Ising model on the Shastry–Sutherland lattice, with J₁, J₂, J₅ and Y

The infinite Shastry–Sutherland lattice has sites (1,−2), (−2,−1), (2,1), (−1,2), repeated with periods (6,0) and (0,6), with metric R² = x² + y². Each site has a spin σ = ±1, and H = Σ J σᵢσⱼ + Σ Y σᵢσⱼσₖσₗ, counting each pair once, with couplings labelled by symmetry class. Y acts on every image of the rhombus (1,−2), (4,−1), (2,1), (5,2) (1/2 per site).

class | R² | example | pairs per site
1 | 8 | (4,−1) to (2,1) | 1/2
2 | 10 | (2,1) to (−1,2) | 2
5 | 34 | (1,−2) to (−4,1) | 2

Bound the ground-state energy per site, E₀, for (J₁, J₂, J₅, Y) = (3, −1, 2, 1), (4, 1, −2, 1), (6, 4, −2, −1), (3, −2, 1, −1) and (5, 1, −1, 1).

With spatial averages C = ⟨σᵢσⱼ⟩ and U = ⟨σᵢσⱼσₖσₗ⟩, the energy per site is E = (1/2)J₁C₁ + 2J₂C₂ + 2J₅C₅ + (1/2)YU. An inequality that holds in every state of a small cluster can be averaged over all the cluster's symmetry images. That makes it a linear constraint on these moments in any configuration, periodic or not. Below, a, b, c, … are the values on a cluster's sites, in order, and brackets give the classes of their pairs. Each step adds a constraint that the last optimum violates, and minimizes E again. The steps were picked from a wider search, with the final certificate known.

For (3, −1, 2, 1), E = (3/2)C₁ − 2C₂ + 4C₅ + (1/2)U. Term by term, E ≥ −8 at the moments (C₁, C₂, C₅, U) = (−1, 1, −1, −1).
On the triangle a (4,−1), b (−1,2), c (1,4) [bc in class 1; ab, ac in 5], ⟨(a+b+c)²⟩ = 3 + 2C₁ + 4C₅ ≥ 1, as the sum is odd, so L₁ = 1 + C₁ + 2C₅ ≥ 0. It was −2 at the last optimum; now linear programming gives E ≥ −5 at (1, 1, −1, −1).
On the triangle a (4,−1), b (2,1), c (−1,2) [ab in 1; bc in 2; ac in 5], (a−b+c)² ≥ 1 gives L₂ = 1 − C₁ − C₂ + C₅ ≥ 0. It was −2; now E ≥ −13/3 at (−1/3, 1, −1/3, −1).
On (2,1), (−1,2), (1,4) [bc in 1; ab, ac in 2], (b+c−a)² ≥ 1 gives L₃ = 1 + C₁ − 2C₂ ≥ 0. It was −4/3; now E ≥ −7/2 at (0, 1/2, −1/2, −1).
On the rhombus a (1,−2), b (4,−1), c (2,1), d (5,2), add these lines, whose means follow the arrows:
  −(ab + ac + bd + cd) → −4C₂
  2abcd → 2U
Over 2⁴ states the least sum is −2, so L₄ = 1 − 2C₂ + U ≥ 0. It was −1; now E ≥ −3 at (0, 1/2, −1/2, 0).
The certificate is E + 3 = (7/4)L₁ + (1/2)L₂ + (1/4)L₃ + (1/2)L₄, in which no term is negative. From above, a search of periodic cells suggests σ = −1 only where 3x + y ≡ 1, 3 mod 8 (16-site cell). Per cell 4 of 8, 8 of 32 and 24 of 32 pairs are antiparallel, which matches the optimum, so E₀ = −3.
Relative to the ordering energy (a uniformly random configuration’s energy minus this one’s), 3, the gap went 167%, 67%, 44%, 17%, 0, and dropping one constraint reopens it to 100% (L₁), 33% (L₂), 11% (L₃) or 17% (L₄). For general couplings the multipliers are (J₁ + 2J₂ + 6J₅ + Y)/8 on L₁, (2J₅ − J₁ − 2J₂ − Y)/4 on L₂, (J₁ − 6J₂ − 2J₅ − 3Y)/8 on L₃ and Y/2 on L₄. Varying J₅ alone, the proof holds for 1 ≤ J₅ ≤ 3. Below 1 the structure is beaten by σ = −1 only where y ≡ 0, 3 mod 4 (8-site cell), with moments (−1, 0, 0, −1).

For (4, 1, −2, 1), E = 2C₁ + 2C₂ − 4C₅ + (1/2)U. With L₁ to L₄, E ≥ −17/2 at (−1, −1, 1, −1).
On the sites of L₁, (b+c−a)² ≥ 1 gives L₅ = 1 + C₁ − 2C₅ ≥ 0. It was −2; now E ≥ −9/2 at (−1, −1, 0, −1).
On the sites of L₃, (a+b+c)² ≥ 1 gives L₆ = 1 + C₁ + 2C₂ ≥ 0. It was −2, but (1, −1, 1, −1) still reaches −9/2.
On the sites of L₂, (b+c−a)² ≥ 1 gives L₇ = 1 − C₁ + C₂ − C₅ ≥ 0. It was −2; now E ≥ −7/2 at (0, −1/2, 1/2, −1).
On the sites of L₄, add:
  ab + ac + bd + cd → 4C₂
  2abcd → 2U
Over 2⁴ states the least sum is −2, so L₈ = 1 + 2C₂ + U ≥ 0. It was −1; now E ≥ −3 at (0, −1/2, 1/2, 0).
The certificate is E + 3 = (15/8)L₅ + (3/8)L₆ + (1/4)L₇ + (1/2)L₈. Take σ = −1 only where x − y ≡ 1, 3 mod 8 (16-site cell). Per cell 4 of 8, 24 of 32 and 8 of 32 pairs are antiparallel, which matches the optimum, so E₀ = −3.
Relative to the ordering energy, 3, the gap went 183%, 50%, 50%, 17%, 0, and dropping one constraint reopens it to 117% (L₅), 17% (L₆), 17% (L₇) or 17% (L₈). As C₁ = (1/4)L₅ + (1/4)L₆ − (1/2)L₇, any configuration within ε of E₀ has −2ε ≤ C₁ ≤ (2/3)ε.

For (6, 4, −2, −1), E = 3C₁ + 8C₂ − 4C₅ − (1/2)U. With L₁ to L₈, E ≥ −13/2 at (0, −1/2, 1/2, 1).
The certificate is E + 13/2 = (5/4)L₅ + (13/4)L₆ + (3/2)L₇ + (1/2)(1 − U). Take σ = −1 only where y ≡ 1, 4, 8, 11 mod 12 (8-site cell). Per cell 2 of 4, 12 of 16 and 4 of 16 pairs are antiparallel, which matches the optimum, so E₀ = −13/2.
Relative to the ordering energy, 13/2, dropping one constraint reopens the gap to 26% (L₅), 77% (L₆) or 46% (L₇). For general couplings the multipliers are (J₁ − 2J₂ − 6J₅)/8 on L₅, (J₁ + 6J₂ + 2J₅)/8 on L₆, (2J₂ − J₁ − 2J₅)/4 on L₇ and −Y/2 on (1 − U). Varying J₂ alone, the proof holds for 1 ≤ J₂ ≤ 9. Below 1 the structure is beaten by σ = −1 only where y ≡ 1 mod 3 (4-site cell), with moments (−1, 0, 0, 1). Above 9 it is beaten by σ = −1 only where x ≡ 1 mod 2 (4-site cell), with moments (1, −1, −1, 1).

For (3, −2, 1, −1), E = (3/2)C₁ − 4C₂ + 2C₅ − (1/2)U. With L₁ to L₈, E ≥ −7/2 at (0, 1/2, −1/2, 1).
The certificate is E + 7/2 = (5/8)L₁ + (3/4)L₂ + (13/8)L₃ + (1/2)(1 − U). Take σ = −1 only where y ≡ 1, 2, 4, 5 mod 12 (8-site cell). Per cell 2 of 4, 4 of 16 and 12 of 16 pairs are antiparallel, which matches the optimum, so E₀ = −7/2.
Relative to the ordering energy, 7/2, dropping one constraint reopens the gap to 24% (L₁), 43% (L₂) or 71% (L₃). The simpler choice of σ = −1 only where y ≡ 1 mod 3 (4-site cell) has moments (−1, 0, 0, 1), so the certificate's nonzero term is L₂ = 2, and it lies (3/4)·2 = 3/2 above the lower bound.

For (5, 1, −1, 1), E = (5/2)C₁ + 2C₂ − 2C₅ + (1/2)U. With L₁ to L₈, E ≥ −3 at (−1, 0, 0, −1).
The certificate is E + 3 = L₅ + L₆ + (1/2)(1 + C₁) + (1/2)(1 + U). Take σ = −1 only where y ≡ 0, 3 mod 4 (8-site cell). Per cell 4 of 4, 8 of 16 and 8 of 16 pairs are antiparallel, which matches the optimum, so E₀ = −3.
Relative to the ordering energy, 3, dropping one constraint reopens the gap to 67% (L₅) or 33% (L₆). As C₅ = −(1/2)L₅ + (1/2)(1 + C₁), any configuration within ε of E₀ has −(1/2)ε ≤ C₅ ≤ ε.

The searches whose results were kept took 0.4 s.